Which solvable potential comes closest to a Coulomb potential with delayed screening?

In the continuum in three dimensions, H = −½∇² + V(r) in atomic units, with V(r) = −(1/r + 0.1)e^(−0.1r). With n radial nodes, bound the levels (n = 0, ℓ = 0), (n = 1, ℓ = 0), (n = 1, ℓ = 1) and (n = 2, ℓ = 0) by pointwise comparison with solvable potentials. Errors, in brackets, are relative to the binding energy.

Bounds are rounded outwards (lower ones down, upper ones up). Errors and the gap come from the printed numbers.

Let U be V plus the centrifugal term. If U − W ≥ c everywhere, min–max puts each level above c plus W's level, and U − W ≤ c puts it below. Each c is proved in interval arithmetic, for rounded parameters. Only some of the forms tried are listed. On each side the last is the best, leaving aside any that barely improves on a simpler one or whose fitted range far exceeds the state's radius. Errors are measured from the middle of the node count's interval.

For n = 0, ℓ = 0, U = −(1/r + 0.1)e^(−0.1r), and a validated node count gives −0.493434 < E < −0.493433.
- The Coulomb form, W = ½[s(s − 1)/r² − b/r], has the level ½[−b²/(2n + 2s)²]. With s = 1 and b = 2: W = −1/r and U − W ≥ 0, tightest at r = 0 and ∞. Adding ½[−(2/2)²] ≈ −0.50000 gives E ≥ −0.5000 (1.3%).
- From below, the search found no gain, after rounding, from moving s away from 1 in the Coulomb form.
- Coulomb, with s = 1 and b = 2: W = −1/r and U − W ≤ 0.0299, tightest at r ≈ 18. Adding ½[−(2/2)²] ≈ −0.5000 gives E ≤ −0.470 (4.7%).
- Kratzer, with s = 1.01 and b = 2.05: W = 0.00505/r² − 1.025/r and U − W ≤ 0.033, tightest at r ≈ 0.42. Adding ½[−(2.05/2.02)²] ≈ −0.51496 gives E ≤ −0.481 (2.5%).
- The trigonometric Rosen–Morse form, W = ½[s(s − 1)α²/sin²(αr) − bα cot(αr)], has the level ½[−b²/(2n + 2s)² + α²(n + s)²] inside a wall at π/α. With α = 0.11, s = 1 and b = 2: W = −0.11 cot(0.11r) and U − W ≤ 0.000731, tightest at r ≈ 1.5. Adding ½[0.11² − (2/2)²] ≈ −0.493950 gives E ≤ −0.49321 (0.045%).
The gap is 1.4%. This is how far the two best curves lie from U:
r | 0.28 | 0.66 | 1.3 | 2.3 | 3.7
probability inside r | 2% | 15% | 49% | 84% | 98%
Coulomb, below | 0.0014 | 0.0032 | 0.0060 | 0.0099 | 0.0145
trigonometric Rosen–Morse, above | 0.0005 | 0.0002 | 0.00002 | 0.0002 | 0.0013

For n = 1, ℓ = 0, U = −(1/r + 0.1)e^(−0.1r), and a validated node count gives −0.10589 < E < −0.10588.
- Coulomb, with s = 1 and b = 2: W = −1/r and U − W ≥ 0, tightest at r = 0 and ∞. Adding ½[−(2/4)²] ≈ −0.1250 gives E ≥ −0.125 (18%).
- Kratzer, with s = 0.98 and b = 1.97: W = −0.0098/r² − 0.985/r and U − W ≥ −0.0006, tightest at r ≈ 1.0 and ∞. Adding ½[−(1.97/3.96)²] ≈ −0.1237 gives E ≥ −0.125 (18%).
- The Eckart form, W = ½[s(s − 1)α²/sinh²(αr) − bα coth(αr)], has the level ½[−b²/(2n + 2s)² − α²(n + s)²] if b > 2α(n + s)². With α = 0.027, s = 1 and b = 2.09: W = −0.028215 coth(0.027r) and U − W ≥ 0.02761, tightest at r ≈ 3.7. Adding ½[−(2.09/4)² − 0.054²] ≈ −0.13796 gives E ≥ −0.1104 (4.3%).
- Coulomb, with s = 1 and b = 2: W = −1/r and U − W ≤ 0.0299, tightest at r ≈ 18. Adding ½[−(2/4)²] ≈ −0.1250 gives E ≤ −0.095 (10%).
- Kratzer, with s = 1.03 and b = 2.08: W = 0.01545/r² − 1.04/r and U − W ≤ 0.03214, tightest at r ≈ 16. Adding ½[−(2.08/4.06)²] ≈ −0.13123 gives E ≤ −0.0990 (6.5%).
- Trigonometric Rosen–Morse, with α = 0.074, s = 1 and b = 2: W = −0.074 cot(0.074r) and U − W ≤ 0.00928, tightest at r ≈ 6.6. Adding ½[0.148² − (2/4)²] ≈ −0.11405 gives E ≤ −0.1047 (1.1%).

For n = 1, ℓ = 1, U = −(1/r + 0.1)e^(−0.1r) + 1/r², and a validated node count gives −0.029326 < E < −0.029325.
- Eckart, with α = 0.04, s = 2 and b = 2.25: W = 0.0016/sinh²(0.04r) − 0.045 coth(0.04r) and U − W ≥ 0.04477, tightest at r ≈ 7.5 and ∞. Adding ½[−(2.25/6)² − 0.12²] ≈ −0.07751 gives E ≥ −0.0328 (12%).
- Coulomb, with s = 2 and b = 2: W = 1/r² − 1/r and U − W ≤ 0.02985, tightest at r ≈ 18. Adding ½[−(2/6)²] ≈ −0.05556 gives E ≤ −0.0257 (12%).
- Kratzer, with s = 2.05 and b = 2.18: W = 1.07625/r² − 1.09/r and U − W ≤ 0.035198, tightest at r ≈ 14. Adding ½[−(2.18/6.1)²] ≈ −0.063859 gives E ≤ −0.02866 (2.3%).

For n = 2, ℓ = 0, U = −(1/r + 0.1)e^(−0.1r), and a validated node count gives −0.02863 < E < −0.02862.
- Eckart, with α = 0.039, s = 1 and b = 2.24: W = −0.04368 coth(0.039r) and U − W ≥ 0.04334, tightest at r ≈ 7.3 and ∞. Adding ½[−(2.24/6)² − 0.117²] ≈ −0.07653 gives E ≥ −0.0332 (16%).
- Coulomb, with s = 1 and b = 2: W = −1/r and U − W ≤ 0.02985, tightest at r ≈ 18. Adding ½[−(2/6)²] ≈ −0.05556 gives E ≤ −0.0257 (10%).
- Kratzer, with s = 1.03 and b = 2.08: W = 0.01545/r² − 1.04/r and U − W ≤ 0.03214, tightest at r ≈ 16. Adding ½[−(2.08/6.06)²] ≈ −0.05890 gives E ≤ −0.0267 (6.7%).
- Trigonometric Rosen–Morse, with α = 0.031, s = 1.02 and b = 2.06: W = 0.0000098022/sin²(0.031r) − 0.03193 cot(0.031r) and U − W ≤ 0.02662, tightest at r ≈ 13. Adding ½[0.09362² − (2.06/6.04)²] ≈ −0.05378 gives E ≤ −0.0271 (5.3%).

By these comparisons, the step from (n = 1, ℓ = 1) up to (n = 2, ℓ = 0) is between −0.005 and 0.006, which leaves their order open.